A rotating quantum dot: 5 spin-polarized electrons with angular momentum 19 at coupling 2

In the 2D continuum and in oscillator units, 5 spin-polarized electrons have H = Σ (pᵢ² + rᵢ²)/2 + Σ 2/rᵢⱼ, with ten pairs. Bound the lowest energy E with total angular momentum 19.

Final and intermediate bounds are rounded outwards (lower ones down, upper ones up), with their coefficients rounded in the safe direction. Gaps come from the printed bounds.

1. No repulsion. Angular momentum 19 takes at least 19 quanta, so E ≥ 19 + 5 = 24.

2. A tangent. 1/r is convex in r², so 1/r ≥ 3/(2d) − r²/(2d³) for any d > 0, which leaves a solvable oscillator. The sum of rᵢⱼ² is the particle number times the sum of squared distances from the centre of mass, so only the relative modes soften, to a frequency Ω. Here Ω² = 1 − 10/d³ and the constant is 30/d. The 19 quanta cost 1 each in the centre of mass and Ω < 1 otherwise, so with zero-point motion the oscillators give at least 1 + 23Ω. At and near the optimized d:
d = 3.2: Ω = √(1 − 10/3.2³) ≥ 0.8335 and E ≥ 1 + 23·0.8335 + 30/3.2 ≥ 29.545
d = 3.6: Ω = √(1 − 10/3.6³) ≥ 0.8863 and E ≥ 1 + 23·0.8863 + 30/3.6 ≥ 29.718
d = 4.5: Ω = √(1 − 10/4.5³) ≥ 0.9435 and E ≥ 1 + 23·0.9435 + 30/4.5 ≥ 29.367

3. A determinant. Fill the unit oscillator's orbitals, labelled by right and left circular quanta: (1,0) (3,0) (4,0) (5,0) (6,0) for all spins parallel. The pair distribution follows from the form factors ⟨a|e^(ik·r)|b⟩, quoted without e^(−x/2), where x = k²/2. Each mode contributes the Laguerre polynomial Lₙ(y) on the diagonal, and the squared modulus (m!/n!)y^(n−m)[Lₘ^(n−m)(y)]² between m < n quanta, with y = x/2. The squared form factors between different orbitals are 3x²/8 − x³/8 + x⁴/96 for (1,0)(3,0); x³/12 − x⁴/48 + x⁵/768 for (1,0)(4,0); 5x⁴/384 − x⁵/384 + x⁶/7680 for (1,0)(5,0); x⁵/640 − x⁶/3840 + x⁷/92160 for (1,0)(6,0); 2x − 3x² + 13x³/8 − 19x⁴/48 + 3x⁵/64 − x⁶/384 + x⁷/18432 for (3,0)(4,0); 5x²/4 − 5x³/4 + 15x⁴/32 − x⁵/12 + 23x⁶/3072 − x⁷/3072 + x⁸/184320 for (3,0)(5,0); 5x³/12 − 5x⁴/16 + 23x⁵/256 − 29x⁶/2304 + 7x⁷/7680 − x⁸/30720 + x⁹/2211840 for (3,0)(6,0); 5x/2 − 5x² + 15x³/4 − 65x⁴/48 + 101x⁵/384 − 11x⁶/384 + x⁷/576 − x⁸/18432 + x⁹/1474560 for (4,0)(5,0); 15x²/8 − 5x³/2 + 125x⁴/96 − 11x⁵/32 + 13x⁶/256 − 5x⁷/1152 + 13x⁸/61440 − x⁹/184320 + x¹⁰/17694720 for (4,0)(6,0); 3x − 15x²/2 + 115x³/16 − 55x⁴/16 + 89x⁵/96 − 0.15x⁶ + 23x⁷/1536 − 17x⁸/18432 + 5x⁹/147456 − x¹⁰/1474560 + x¹¹/176947200 for (5,0)(6,0).
The diagonal form factors sum to 5 − 19x/2 + 17x²/4 − 35x³/48 + 7x⁴/128 − 7x⁵/3840 + x⁶/46080, whose square is 25 − 95x + 531x²/4 − 2113x³/24 + 6233x⁴/192 − 1393x⁵/192 + 7921x⁶/7680 − 551x⁷/5760 + 4301x⁸/737280 − 511x⁹/2211840 + 7x¹⁰/1228800 − 7x¹¹/88473600 + x¹²/2123366400.
Exchange removes the sum of all squared moduli, 5 − 4x + 25x²/4 − 113x³/24 + 19x⁴/8 − 0.7375x⁵ + 3379x⁶/23040 − 73x⁷/3840 + 1187x⁸/737280 − 97x⁹/1105920 + 131x¹⁰/44236800 − x¹¹/17694720 + x¹²/2123366400.
Halving the rest, Σ⟨e^(ik·rᵢⱼ)⟩ = (10 − 91x/2 + 253x²/4 − 125x³/3 + 5777x⁴/384 − 6257x⁵/1920 + 637x⁶/1440 − 883x⁷/23040 + 173x⁸/81920 − 317x⁹/4423680 + 121x¹⁰/88473600 − x¹¹/88473600)e^(−x). By Fourier transformation, xʲe^(−x) adds to ⟨rˢ⟩ the Gaussian's value times (−s/2)(1 − s/2)…(j − 1 − s/2).
In Σ⟨1/rᵢⱼ⟩ the powers of x count as 1, 1/2, 3/4, 15/8, … times √(π/2), which gives (10 − 91/4 + 759/16 − 625/8 + 202195/2048 − 394191/4096 + 147147/2048 − 2651649/65536 + 70135065/4194304 − 80915835/16777216 + 117366249/134217728 − 20369349/268435456)·√(π/2) ≤ 3.9327.
Its centre of mass isn't in the ground state, so the determinant is kept whole, with the oscillator energy 24, half of it kinetic.

4. The upper bound. Stretching that state by t gives ⟨H⟩ ≤ 12/t² + 12t² + 7.8654/t. At t = 1.08, E ≤ 31.568.

Result: 29.718 ≤ E ≤ 31.568. The gap is 24.4% of the trial energy's rise above step 1, 7.568.

The single tangent and the same determinant at other couplings, with gaps relative to the upper bound's rise above 24:
Coupling 0.4: 25.1718 ≤ 1 + 23·√(1 − 2/3.4³) + 6/3.4 ≤ E ≤ 12(1.016² + 1/1.016²) + 1.57308/1.016 ≤ 25.5605, a gap of 24.9%
Coupling 1.2: 27.4729 ≤ 1 + 23·√(1 − 6/3.5³) + 18/3.5 ≤ E ≤ 12(1.05² + 1/1.05²) + 4.71924/1.05 ≤ 28.6089, a gap of 24.6%
Coupling 3: 32.458 ≤ 1 + 23·√(1 − 15/3.7³) + 45/3.7 ≤ E ≤ 12(1.12² + 1/1.12²) + 11.7981/1.12 ≤ 35.154, a gap of 24.2%
Coupling 5: 37.725 ≤ 1 + 23·√(1 − 25/3.9³) + 75/3.9 ≤ E ≤ 12(1.18² + 1/1.18²) + 19.6635/1.18 ≤ 41.991, a gap of 23.7%
Coupling 10: 49.895 ≤ 1 + 23·√(1 − 50/4.3³) + 150/4.3 ≤ E ≤ 12(1.34² + 1/1.34²) + 39.327/1.34 ≤ 57.579, a gap of 22.9%